Two qubits with antisymmetric exchange, and one mode with anisotropic coupling

With Pauli matrices X, Y, Z and an untruncated oscillator a, in units of a's quantum,
H = 0.25(Z₁ + Z₂) + X₁Z₂ − Z₁X₂ + a†a + [(0.6X₁ − 0.3iY₁ + 0.3X₂ − 0.15iY₂)a† + h.c.].
Bound the ground energy E from below, by sums of squares and by constraints on the ground state's moments.

Bounds are rounded outwards (lower ones down, upper ones up). Gaps and percentages come from the printed numbers, unless stated otherwise.

H is real. A Ritz state with up to 8 quanta gives E ≤ −2.22620516, which is S ≈ 0.165 below the uncoupled level at −2.0616. Dropping the square A†A with A = 0.6X₁ − 0.3iY₁ + 0.3X₂ − 0.15iY₂ + a leaves −0.5625 − 0.11Z₁ + 0.16Z₂ − 0.36X₁X₂ + X₁Z₂ − Z₁X₂ − 0.09Y₁Y₂, so E ≥ −2.5253, a gap of 1.8 S.

Any other squares A†A may be dropped too, if what remains acts on the qubits alone. Letting A combine a, a† and qubit operators of the same symmetry gives −2.2325, closing 98% of that gap. Further terms in A, the best pair first, with the runners-up in brackets:
Z₁X₂a and Z₁X₂a†: −2.2281, 99% closed (in their place, the pair with Y₁Y₂a would reach about −2.2287 and that with X₁X₂a −2.2287).

Pruned and rounded, such a certificate is H = R + Σ Qᵢⱼvᵢ†vⱼ, with Q positive semidefinite and given by its lower triangle:
v = (X₁, iY₁, X₂, iY₂, iX₁Y₂, iY₁X₂, Z₁X₂, Z₁Z₂, a, a†),
Q = [0.481; −0.034, 0.098; 0.231, −0.022, 0.12; −0.098, 0.038, −0.049, 0.032; −0.183, −0.023, −0.092, 0.026, 0.091; 0.366, 0.045, 0.172, −0.051, −0.167, 0.335; −0.051, −0.035, −0.021, −0.003, 0.034, −0.068, 0.024; 0.074, 0.052, 0.033, 0.004, −0.051, 0.1, −0.032, 0.048; 0.439, −0.247, 0.225, −0.161, −0.087, 0.172, 0.044, −0.064, 0.9; 0.161, 0.053, 0.075, −0.011, −0.087, 0.172, −0.044, 0.064, 0, 0.1].
Expanding reproduces H's terms with oscillators, here up to adjoints:
X₁a: 0.439 + 0.161 = 0.6
iY₁a: 0.247 + 0.053 = 0.3
X₂a: 0.225 + 0.075 = 0.3
iY₂a: 0.161 − 0.011 = 0.15
a†a: 0.9 + 0.1 = 1
iX₁Y₂a: 0.087 − 0.087 = 0
iY₁X₂a: −0.172 + 0.172 = 0
Z₁X₂a: 0.044 − 0.044 = 0
Z₁Z₂a: −0.064 + 0.064 = 0
What remains is R = −1.329 + 0.084X₁ + 0.224Z₁ − 0.09X₂ + 0.152Z₂ − 0.392X₁X₂ + 0.712X₁Z₂ − 0.076Y₁Y₂ − 0.276Z₁X₂ + 0.328Z₁Z₂, whose lowest eigenvalue gives E ≥ −2.261. This short version closes 88% of the first gap.

Allowing every A that is linear in the oscillator is the same as minimizing ⟨H⟩ over moments of degree 2 with all ⟨A†A⟩ ≥ 0, and gives −2.226218. An eigenstate also has ⟨[H, O]⟩ = 0, which that optimum violates. Of the most violated cases, these four gain most, with shares from unrounded bounds:
[H, X₁Z₂a] = −0.6Z₂ + 0.15X₁X₂ − 0.3iX₁Y₂ − 0.3Z₁Z₂ − X₁Z₂a + 0.5iY₁Z₂a − 0.3(X₁X₂a² − X₁X₂a†a) − 0.6i(X₁Y₂a² + X₁Y₂a†a) + 0.6(Z₁Z₂a² − Z₁Z₂a†a) has the mean −0.0011. Imposed alone, it closes 7.3% of what is left.
[H, Y₁Y₂a] = 0.15iY₁ + 0.3iY₂ + 0.3iY₁Z₂ + 0.6iZ₁Y₂ − 0.5i(X₁Y₂a + Y₁X₂a) − Y₁Y₂a + 0.6i(Y₁Z₂a² + Y₁Z₂a†a) + 1.2i(Z₁Y₂a² + Z₁Y₂a†a) has the mean 8.9e-4. Imposed alone, it closes 3.2% of what is left.
[H, X₁X₂a] = −0.3X₁ − 0.6X₂ − 0.15X₁Z₂ − 0.3Z₁X₂ − 2i(Y₁a − Y₂a) − X₁X₂a + 0.5i(X₁Y₂a + Y₁X₂a) + 0.3(X₁Z₂a² − X₁Z₂a†a) + 0.6(Z₁X₂a² − Z₁X₂a†a) has the mean −0.0010. Imposed alone, it closes 2.2% of what is left.
[H, iX₁Y₂a] = −0.15X₁ − 0.6iY₂ − 0.3X₁Z₂ − 0.3iZ₁Y₂ + 2X₂a + 0.5(X₁X₂a − Y₁Y₂a) − iX₁Y₂a − 0.6(X₁Z₂a² + X₁Z₂a†a) + 0.6i(Z₁Y₂a² − Z₁Y₂a†a) has the mean 0.0012. Imposed alone, it closes 2.1% of what is left.
A ground state has ⟨O†[H, O]⟩ ≥ 0 as well, since O cannot lower its energy. One case limits the fourth moment:
O = a²: ⟨1.2X₁a†²a − 0.6iY₁a†²a + 0.6X₂a†²a − 0.3iY₂a†²a + 2a†²a²⟩ ≤ 0.

In the table O runs over the products whose commutator fits the degree, and ⟨Oᵢ†[H, Oⱼ]⟩ is a positive matrix.
constraints | moments | lower bound | gap/S | time
degree 2: squares | 51 | −2.226218 | 7.8e-5 | 20 ms
and [H, O] | 51 | −2.2262074 | 1.4e-5 | 20 ms
and O†[H, O] | 51 | −2.2262073 | 1.3e-5 | 50 ms
degree 4: squares alone | 125 | −2.226218 | 7.8e-5 | 70 ms
and O†[H, O] for O = a² | 125 | −2.2262071 | 1.2e-5 | 50 ms
and [H, O] | 125 | −2.22620553 | 2.2e-6 | 70 ms
and O†[H, O] | 125 | −2.22620518* | 1.2e-7 | 0.2 s
*Proved, but the solver was too inaccurate to tell whether these constraints give more.
Squares of degree 4 alone gain nothing, as their quartic terms cannot cancel. The solver's residuals are bounded with the ground state's ‖aᵏψ‖ ≤ 1.35ᵏ, which follows from taking those powers for O. Maximizing ⟨H⟩ under the last row's constraints gives E ≤ −2.2262051 with no trial state.

With ⟨H⟩ held below the Ritz bound, the sixth row encloses these moments of the equal mixture of ground states:
moment | first row's optimum (uncertified) | proved
⟨Z₁⟩ | −0.087 | [−0.0875, −0.0874]
⟨Z₂⟩ | −0.288 | [−0.2885, −0.2884]
⟨X₁Z₂⟩ | −0.965 | [−0.9653, −0.9651]
⟨Z₁X₂⟩ | 0.852 | [0.8523, 0.8524]
⟨X₁a⟩ | −0.294 | [−0.2944, −0.2943]
⟨iY₁a⟩ | −0.015 | [−0.0153, −0.0151]
⟨X₂a⟩ | −0.146 | [−0.1456, −0.1455]
⟨iY₂a⟩ | 0.036 | [0.0367, 0.0368]
⟨a²⟩ | 0.221 | [0.2211, 0.2212]